A correlation in the Ising ferromagnet on the triangle-centred kagome lattice with two types of bond

The infinite triangle-centred kagome lattice has sites A to E in each cell (x,y). With a bare letter meaning cell 0, the bonds of type 1 are the translates of B–C, B–C(−1,0), B–E, B–E(0,−1), C–E and C–E(1,−1); those of type 2 are the translates of A–B, A–C(−1,0), A–E(0,−1), B–D, C–D and D–E. Each site has a spin + or −, and δᵢⱼ is 1 for equal spins and 0 otherwise. The Boltzmann weight has a factor (4/3)^δᵢⱼ for each bond of type 1 and (3/2)^δᵢⱼ for each bond of type 2. Up to a shift of the energy's zero, that is H = −ΣJσᵢσⱼ with βJ₁ = 0.144 and βJ₂ = 0.203. Bound ⟨δᵢⱼ⟩ on sites B and E(0,−1), averaged over the lattice's symmetries, in any periodic Gibbs state.

Bounds are rounded outwards (lower ones down, upper ones up), and the gaps between them come from the printed numbers.

Averaging over lattice symmetries and reversing all spins keeps a state Gibbs. In a Gibbs state any finite set of free sites has Boltzmann probabilities given its boundary (the Dobrushin–Lanford–Ruelle equations), but the boundary's distribution is unknown. So any quantity's average lies between its least and greatest conditional mean, and terms that average to zero by symmetry may be added to it first. The tables give these conditional means, with one boundary state for each distinct row of means, and in each ⟨X⟩ is the wanted average.

Let site 0 = B be free, with the boundary 1 = C, 2 = C(−1,0), 3 = E, 4 = E(0,−1), 5 = A, 6 = D. Take X = (δ₀₁ + δ₀₂ + δ₀₃ + δ₀₄)/4, Y = (δ₁₃ + δ₂₄)/2, V = (δ₀₅ + δ₀₆)/2 and W = (δ₁₆ + δ₂₅ + δ₃₆ + δ₄₅)/4. By symmetry ⟨X⟩ = ⟨Y⟩ and ⟨V⟩ = ⟨W⟩.
boundary | odds +:− | X | Y | V | W | X − (1/34)(X − Y) + (1/19)(V − W) | X + (6/23)(X − Y) + (11/16)(V − W)
++++++ | 64:9 | 64/73 | 1 | 64/73 | 1 | 0.874 | 0.760
+++++− | 256:81 | 256/337 | 1 | 1/2 | 1/2 | 0.767 | 0.697
++++−− | 1024:729 | 0.5841 | 1 | 0.4159 | 0 | 0.618 | 0.762
+++−++ | 4:1 | 13/20 | 1/2 | 4/5 | 3/4 | 0.648 | 0.724
+++−+− | 16:9 | 57/100 | 1/2 | 1/2 | 1/4 | 0.581 | 0.760
+++−−+ | 16:9 | 57/100 | 1/2 | 1/2 | 3/4 | 0.555 | 0.416
+++−−− | 64:81 | 273/580 | 1/2 | 81/145 | 1/4 | 0.488 | 0.675
++−−++ | 9:4 | 1/2 | 0 | 9/13 | 1/2 | 0.495 | 7297/9568
++−−+− | 1:1 | 1/2 | 0 | 1/2 | 1/2 | 33/68 | 0.630
+−+−++ | 9:4 | 1/2 | 1 | 9/13 | 1/2 | 0.525 | 0.502
+−+−+− | 1:1 | 1/2 | 1 | 1/2 | 0 | 0.541 | 0.713
+−+−−+ | 1:1 | 1/2 | 1 | 1/2 | 1 | 0.488 | 0.026
X − (1/34)(X − Y) + (1/19)(V − W) is least at ++−−+−, so ⟨X⟩ ≥ 33/68. X + (6/23)(X − Y) + (11/16)(V − W) is greatest at ++−−++, so ⟨X⟩ ≤ 7297/9568.

Let sites 0 = A and 1 = B be free, with the boundary 2 = C(−1,0), 3 = E(0,−1), 4 = C, 5 = E, 6 = D. Take X = (δ₁₂ + δ₁₃)/2, Y = δ₂₃, V = (δ₀₄ + δ₀₅)/2 and W = (δ₂₆ + δ₃₆)/2. By symmetry ⟨X⟩ = ⟨Y⟩ and ⟨V⟩ = ⟨W⟩.
boundary | odds ++:+−:−+:−− | X | Y | V | W | X + (4/21)(V − W) | X + (7/16)(X − Y) + (1/5)(V − W)
+++++ | 1728:243:512:162 | 448/529 | 1 | 0.7452 | 1 | 0.798 | 0.72893
++++− | 6912:2187:2048:1458 | 0.7108 | 1 | 0.7219 | 0 | 0.848 | 0.7287
+++−+ | 108:27:32:18 | 28/37 | 1 | 1/2 | 1 | 0.662 | 0.550
+++−− | 432:243:128:162 | 112/193 | 1 | 1/2 | 0 | 0.676 | 0.497
++−−+ | 27:12:8:8 | 7/11 | 1 | 16/55 | 1 | 0.501 | 0.335
++−−− | 27:27:8:18 | 7/16 | 1 | 13/40 | 0 | 839/1680 | 0.256
+−+++ | 24:6:16:9 | 1/2 | 0 | 6/11 | 1/2 | 0.509 | 0.728
+−++− | 96:54:64:81 | 1/2 | 0 | 30/59 | 1/2 | 0.502 | 0.720
+−+−+ | 9:4:6:6 | 1/2 | 0 | 1/2 | 1/2 | 0.500 | 0.719
X + (4/21)(V − W) is least at ++−−−, so ⟨X⟩ ≥ 839/1680. X + (7/16)(X − Y) + (1/5)(V − W) is greatest at +++++, so ⟨X⟩ ≤ 0.7290.

Let sites 0 = C(−1,0), 1 = A and 2 = B be free, with the boundary 3 = B(−1,0), 4 = E(−1,0), 5 = E(0,−1), 6 = D(−1,0), 7 = C, 8 = E, 9 = D. Take X = δ₀₂, Y = (δ₀₁ + δ₁₂)/2, V = (δ₀₆ + δ₁₅ + δ₂₉ + δ₃₆ + δ₄₆ + δ₇₉ + δ₈₉)/7 and W = (δ₀₃ + δ₀₄ + δ₀₅ + δ₂₅ + δ₂₇ + δ₂₈ + δ₃₄ + δ₇₈)/8. By symmetry ⟨Y⟩ = ⟨V⟩ and ⟨X⟩ = ⟨W⟩.
boundary | X | Y | V | W | X − (1/8)(Y − V) − (1/9)(X − W) | X + (2/11)(Y − V) + (1/9)(X − W)
+++++++ | 0.74702 | 0.69463 | 0.90894 | 0.86956 | 0.787 | 0.69444
++++++− | 0.662 | 0.665 | 0.544 | 0.808 | 0.663 | 0.668
+++++−+ | 502/727 | 0.675 | 0.748 | 0.646 | 0.695 | 0.682
+++++−− | 0.5844 | 0.6372 | 0.7005 | 0.6149 | 0.596 | 0.570
++++−−+ | 544/881 | 0.649 | 0.581 | 0.725 | 0.621 | 0.618
++++−−− | 0.5026 | 0.6084 | 0.8572 | 0.7406 | 0.560 | 0.431
+++−++− | 0.6228 | 0.6418 | 0.1919 | 0.7392 | 0.579 | 0.692
+++−+−+ | 0.6358 | 0.6493 | 0.3859 | 0.5858 | 0.597 | 0.689
+++−+−− | 0.5876 | 0.6213 | 0.3537 | 0.5500 | 0.550 | 0.640
+++−−−+ | 0.6024 | 0.6299 | 0.2234 | 0.6680 | 0.559 | 0.669
+++−−−− | 0.552 | 0.601 | 0.516 | 0.680 | 0.556 | 0.553
++−++++ | 31/49 | 144/245 | 0.839 | 131/196 | 0.668 | 0.583
++−+++− | 53/92 | 549/920 | 0.533 | 471/736 | 0.575 | 0.581
++−++−+ | 328/553 | 0.594 | 0.678 | 325/632 | 0.595 | 0.587
++−++−− | 52/97 | 117/194 | 338/485 | 415/776 | 0.54767 | 0.519
++−−++− | 317/533 | 0.620 | 0.247 | 0.611 | 0.550 | 0.661
++−−+−+ | 208/353 | 433/706 | 0.378 | 0.494 | 0.549 | 0.643
++−−+−− | 116/191 | 243/382 | 0.416 | 0.514 | 0.569 | 0.658
+−+++−+ | 17/26 | 171/260 | 38/65 | 89/208 | 0.620 | 0.692
+−+++−− | 166/283 | 0.627 | 0.541 | 0.401 | 0.555 | 0.623
+−+−+−− | 467/791 | 0.608 | 0.516 | 0.372 | 0.555 | 0.631
X − (1/8)(Y − V) − (1/9)(X − W) is least at ++−++−−, so ⟨X⟩ ≥ 0.5476. X + (2/11)(Y − V) + (1/9)(X − W) is greatest at +++++++, so ⟨X⟩ ≤ 0.6945.

Using every such identity gives a linear program for the boundary states' probabilities. Each row below adds one set of free sites, which replaces any that it contains. Gaps are relative to |⟨δᵢⱼ⟩ − 1/2|, the distance from random states, which is 0.108 at the last row's midpoint.
region added | unknowns | ⟨δᵢⱼ⟩ ≥ | ⟨δᵢⱼ⟩ ≤ | gap | time
each single site | 16 | 0.496 | 0.731 | 218% | <0.01 s
A, B | 10 | 0.499 | 0.727 | 211% | <0.01 s
C(−1,0), B | 82 | 0.565 | 0.656 | 84% | 0.02 s
A, B, D | 77 | 0.565 | 0.656 | 84% | 0.02 s
C(−1,0), A, B | 41 | 0.565 | 0.656 | 84% | 0.02 s
A, B, C, A(1,0) | 61 | 0.571 | 0.654 | 77% | 0.04 s
A, B, C, D, A(1,0) | 10 | 0.571 | 0.654 | 77% | 0.01 s
A, B, C, E, A(1,0), A(0,1) | 26 | 0.582 | 0.654 | 67% | 0.03 s
A, B, C, D, E, A(1,0), A(0,1) | 10 | 0.582 | 0.654 | 67% | 0.01 s
A, B, C, D, E, A(1,0), A(0,1), B(0,1) | 128 | 0.597 | 0.619 | 20% | 0.7 s

In row 9, the range is [0.578, 0.679] from one region and its own symmetries alone, the same with identities between single sites and [0.582, 0.654] with those between pairs. The largest shifts, in total variation, that each neighbour alone can cause in a site's distribution sum to as much as 4×0.1428 + 2×144/725 ≈ 0.968, so Dobrushin's criterion proves the Gibbs state unique. With the weight (4/3)^(δᵢⱼ) changed to w^(δᵢⱼ), row 9 gives [0.542, 0.556] at w = 11/10, [0.561, 0.596] at w = 6/5, [0.615, 0.793] at w = 5/3 and [0.647, 0.953] at w = 5/2.